Pair creation of bosons on an open chain of six sites

The a are boson annihilation operators. Enclose the lowest eigenvalue E₀ of
  (a) H = 7a₁†a₁ + 7a₂†a₂ + 7a₃†a₃ + 7a₄†a₄ + 7a₅†a₅ + 7a₆†a₆ + (2a₁a₂ + 2a₂a₃ + 2a₃a₄ + 2a₄a₅ + 2a₅a₆ + h.c.)
  (b) H = 6a₁†a₁ + 10a₂†a₂ + 10a₃†a₃ + 10a₄†a₄ + 10a₅†a₅ + 6a₆†a₆ + (3a₁a₂ + 3a₂a₃ + a₃a₄ + 3a₄a₅ + 3a₅a₆ + h.c.)
  (c) H = 6a₁†a₁ + 4a₂†a₂ + 6a₃†a₃ + 6a₄†a₄ + 4a₅†a₅ + 6a₆†a₆ + (2a₁a₂ + a₂a₃ + a₃a₄ + a₄a₅ + 2a₅a₆ + h.c.)

Bounds are rounded outwards (lower ones down, upper ones up). Percentages come from the rounded numbers as printed.

(a) Write |A|² for A†A, and share each pair term between the squares of its two sites:
  |6a₁ + a₂†|² = 1 + 36a₁†a₁ + a₂†a₂ + (6a₁a₂ + h.c.)
  |a₁† + 6a₂ + a₃†|² = 2 + a₁†a₁ + 36a₂†a₂ + a₃†a₃ + (6a₁a₂ + a₃†a₁ + 6a₂a₃ + h.c.)
  |a₂† + 6a₃ + a₄†|² = 2 + a₂†a₂ + 36a₃†a₃ + a₄†a₄ + (6a₂a₃ + a₄†a₂ + 6a₃a₄ + h.c.)
  |a₃† + 6a₄ + a₅†|² = 2 + a₃†a₃ + 36a₄†a₄ + a₅†a₅ + (6a₃a₄ + a₅†a₃ + 6a₄a₅ + h.c.)
  |a₄† + 6a₅ + a₆†|² = 2 + a₄†a₄ + 36a₅†a₅ + a₆†a₆ + (6a₄a₅ + a₆†a₄ + 6a₅a₆ + h.c.)
  |a₅† + 6a₆|² = 1 + a₅†a₅ + 36a₆†a₆ + (6a₅a₆ + h.c.)
Subtracting these from H with weights 1/6, 1/6, 1/6, 1/6, 1/6, 1/6 leaves R, where
  6R = −10 + 5a₁†a₁ + 4a₂†a₂ + 4a₃†a₃ + 4a₄†a₄ + 4a₅†a₅ + 5a₆†a₆ − (a₃†a₁ + a₄†a₂ + a₅†a₃ + a₆†a₄ + h.c.).
Its quadratic part is diagonally dominant, hence nonnegative, so E₀ ≥ −5/3 ≥ −1.6667.

For an upper bound, take (8 − a₁†a₂† − a₂†a₃† − a₃†a₄† − a₄†a₅† − a₅†a₆†)|0⟩. With amplitudes v₀ and vᵢⱼ, pair couplings g and frequencies ω, the energy is 2v₀Σ gᵢⱼvᵢⱼ + Σ (ωᵢ + ωⱼ)vᵢⱼ² over the squared norm. So ⟨H⟩ = [16·(−10) + 14 + 14 + 14 + 14 + 14]/69 = −30/23 ≤ −1.3043.

Hence −1.6667 ≤ E₀ ≤ −1.3043, a gap of 28% of the trial energy's depth below the vacuum (at 0). Numerically (uncertified) E₀ ≈ −1.5152, so the upper bound has 58% of the slack.

(b) Take
  |5a₁ + a₂†|² = 1 + 25a₁†a₁ + a₂†a₂ + (5a₁a₂ + h.c.)
  |4a₁† + 18a₂ + 3a₃†|² = 25 + 16a₁†a₁ + 324a₂†a₂ + 9a₃†a₃ + (72a₁a₂ + 12a₃†a₁ + 54a₂a₃ + h.c.)
  |3a₂† + 18a₃ + a₄†|² = 10 + 9a₂†a₂ + 324a₃†a₃ + a₄†a₄ + (54a₂a₃ + 3a₄†a₂ + 18a₃a₄ + h.c.)
  |a₃† + 18a₄ + 3a₅†|² = 10 + a₃†a₃ + 324a₄†a₄ + 9a₅†a₅ + (18a₃a₄ + 3a₅†a₃ + 54a₄a₅ + h.c.)
  |3a₄† + 18a₅ + 4a₆†|² = 25 + 9a₄†a₄ + 324a₅†a₅ + 16a₆†a₆ + (54a₄a₅ + 12a₆†a₄ + 72a₅a₆ + h.c.)
  |a₅† + 5a₆|² = 1 + a₅†a₅ + 25a₆†a₆ + (5a₅a₆ + h.c.)
Subtracting these from H with weights 1/5, 1/36, 1/36, 1/36, 1/36, 1/5 leaves R, where
  180R = −422 + 100a₁†a₁ + 99a₂†a₂ + 130a₃†a₃ + 130a₄†a₄ + 99a₅†a₅ + 100a₆†a₆ − (60a₃†a₁ + 15a₄†a₂ + 15a₅†a₃ + 60a₆†a₄ + h.c.).
Its quadratic part is diagonally dominant, hence nonnegative, so E₀ ≥ −211/90 ≥ −2.3445.

For an upper bound, take (16 − 3a₁†a₂† − 2a₂†a₃† − a₃†a₄† − 2a₄†a₅† − 3a₅†a₆†)|0⟩. So ⟨H⟩ = [32·(−31) + 16·9 + 20·4 + 20 + 20·4 + 16·9]/283 = −524/283 ≤ −1.8515.

Hence −2.3445 ≤ E₀ ≤ −1.8515, a gap of 27% of the trial energy's depth below the vacuum (at 0). Numerically E₀ ≈ −2.2135, so the upper bound has 73% of the slack.

(c) Take
  |5a₁ + a₂†|² = 1 + 25a₁†a₁ + a₂†a₂ + (5a₁a₂ + h.c.)
  |2a₁† + 6a₂ + a₃†|² = 5 + 4a₁†a₁ + 36a₂†a₂ + a₃†a₃ + (12a₁a₂ + 2a₃†a₁ + 6a₂a₃ + h.c.)
  |a₂† + 10a₃ + a₄†|² = 2 + a₂†a₂ + 100a₃†a₃ + a₄†a₄ + (10a₂a₃ + a₄†a₂ + 10a₃a₄ + h.c.)
  |a₃† + 10a₄ + a₅†|² = 2 + a₃†a₃ + 100a₄†a₄ + a₅†a₅ + (10a₃a₄ + a₅†a₃ + 10a₄a₅ + h.c.)
  |a₄† + 6a₅ + 2a₆†|² = 5 + a₄†a₄ + 36a₅†a₅ + 4a₆†a₆ + (6a₄a₅ + 2a₆†a₄ + 12a₅a₆ + h.c.)
  |a₅† + 5a₆|² = 1 + a₅†a₅ + 25a₆†a₆ + (5a₅a₆ + h.c.)
Subtracting these from H with weights 1/5, 1/12, 1/20, 1/20, 1/12, 1/5 leaves R, where
  60R = −86 + 40a₁†a₁ + 45a₂†a₂ + 52a₃†a₃ + 52a₄†a₄ + 45a₅†a₅ + 40a₆†a₆ − (10a₃†a₁ + 3a₄†a₂ + 3a₅†a₃ + 10a₆†a₄ + h.c.).
Its quadratic part is diagonally dominant, hence nonnegative, so E₀ ≥ −43/30 ≥ −1.4334.

For an upper bound, take (11 − 2a₁†a₂† − a₂†a₃† − a₃†a₄† − a₄†a₅† − 2a₅†a₆†)|0⟩. So ⟨H⟩ = [22·(−11) + 10·4 + 10 + 12 + 10 + 10·4]/132 = −65/66 ≤ −0.9848.

Hence −1.4334 ≤ E₀ ≤ −0.9848, a gap of 46% of the trial energy's depth below the vacuum (at 0). Numerically E₀ ≈ −1.1434, so the lower bound has 65% of the slack.